Rydberg blockade on a king's graph with vacancies (21 atoms), at detuning Δ = 2

21 atoms sit on a square grid of spacing 1 (dots are empty):
  1  2  .  3  .  4
  5  6  .  7  8  .
  9 10 11 12  .  .
  .  . 13 14 15  .
 16 17 18 19 20 21
A radius of 1.6 blockades 43 pairs. No such pair may be doubly excited. In units of half the Rabi frequency, H = −Σ σˣᵢ − Δk on the allowed configurations, where k counts excited atoms and Δ = 2. Bound the lowest energy E₀.

Bounds, including those on Hψ/ψ, ⟨k⟩ and the cliques' levels, are rounded outwards (lower ones down, upper ones up). Widths come from the printed bounds.

Keeping the blockade only inside the cliques {1,2,5,6}, {3,7,8}, {4}, {9,10}, {11,12,13,14}, {15,20,21}, {16,17}, {18,19} enlarges the space, which can only lower the energy. Each clique is then a superatom whose drive grows as √size, with lowest level −(2 + √(4 + 4×4))/2 > −3.237, −(2 + √(4 + 4×3))/2 = −3, −(2 + √(4 + 4×2))/2 > −2.733 and −(2 + √(4 + 4×1))/2 > −2.415, so E₀ ≥ −2×3.237 − 2×3 − 3×2.733 − 2.415 = −23.088.

Off-diagonal elements are ≤ 0, so E₀ ≥ min Hψ/ψ for any ψ > 0 (Barta). The N(k) configurations with k excitations leave at most F(k) atoms free to be excited. Take ψ = 1ᵏ. Then Hψ/ψ (last column) is lowest for an excited set that leaves the most free:
k | N | such a set | its free atoms | F | −k − 2k − F ≥
0 | 1 | {} | {1…21} | 21 | −21
1 | 21 | {4} | {1,2,3,5,6,7,9…21} | 19 | −22
2 | 167 | {3,4} | {1,2,5,6,9…21} | 17 | −23
3 | 650 | {3,4,16} | {1,2,5,6,9…15,18,19,20,21} | 15 | −24
4 | 1334 | {3,4,16,21} | {1,2,5,6,9…14,18,19} | 12 | −24
5 | 1462 | {1,3,4,9,16} | {11…15,18,19,20,21} | 9 | −24
6 | 845 | {1,3,4,9,16,21} | {11,12,13,14,18,19} | 6 | −24
7 | 240 | {1,3,4,9,11,16,18} | {15,20,21} | 3 | −24
8 | 26 | {1,3,4,9,11,15,16,18} | {} | 0 | −24
So this ψ gives E₀ ≥ −24.00. From above, ψ = 2ᵏ weights the rows by N×4ᵏ, mostly k = 4 (3.1%), k = 5 (13.6%), k = 6 (31.5%), k = 7 (35.8%) and k = 8 (15.5%). The unrounded weights give ⟨k⟩ ≥ 6.457, so E₀ ≤ −(2 + 2/2)⟨k⟩ ≤ −19.37.

Now let ψ be any function of k. Barta gives E₀ ≥ −24 if every ratio r(k) = ψ(k+1)/ψ(k) has F(k)r(k) ≤ 24 − 2k − k/r(k−1). Rounding each down:
  r(0) = 24/21 → 1.142
  r(1) = (24 − 2 − 1/1.142)/19 → 1.111
  r(2) = (24 − 4 − 2/1.111)/17 → 1.07
  r(3) = (24 − 6 − 3/1.07)/15 → 1.013
  r(4) = (24 − 8 − 4/1.013)/12 → 1.004
  r(5) = (24 − 10 − 5/1.004)/9 → 1.002
  r(6) = (24 − 12 − 6/1.002)/6 → 1.001
  r(7) = (24 − 14 − 7/1.001)/3 → 1.002
and finally 24 − 16 − 8/1.002 ≈ 0.016 ≥ 0. This is a tridiagonal eigenproblem with squared off-diagonals (k+1)F(k) = 21, 38, 51, 60, 60, 54, 42, 24. Rayleigh's upper bound replaces F(k) by its mean (k+1)N(k+1)/N(k), giving 21, 2²×167/21 ≈ 31.8, 3²×650/167 ≈ 35.0, 4²×1334/650 ≈ 32.8, 5²×1462/1334 ≈ 27.4, 6²×845/1462 ≈ 20.8, 7²×240/845 ≈ 13.9, 8²×26/240 ≈ 6.93.

Barta's and Rayleigh's bounds, each optimized separately, with parameters counted after symmetry and widths relative to the 4.7652 that driving provably gains below −16:
  ψ(k), from the two tridiagonal eigenvalues (8 parameters): [−23.9956, −19.4371], 95.7%
  a factor per excited atom (20 parameters, 0.2 s): [−21.9449, −20.6826], 26%
  × a function of k (27 parameters, 0.3 s): [−21.7887, −20.6853], 23%
  × a factor per free atom (41 parameters, 2 s): [−21.0633, −20.7534], 6.5%
  × pair factors at distance 2 in the blockade graph (83 parameters, 11 s): [−20.9465, −20.7556], 4.0%
  eigenvector (all 4746 configurations): [−20.7653, −20.7652]

Eigenvectors also give E₀ ≥ −19.1934 at Δ = 1.75 and −22.395 at 2.25. By concavity in Δ, the ground state's ⟨k⟩ lies between 4(20.7652 − 19.1934) = 6.2872 and 4(22.395 − 20.7652) = 6.5192.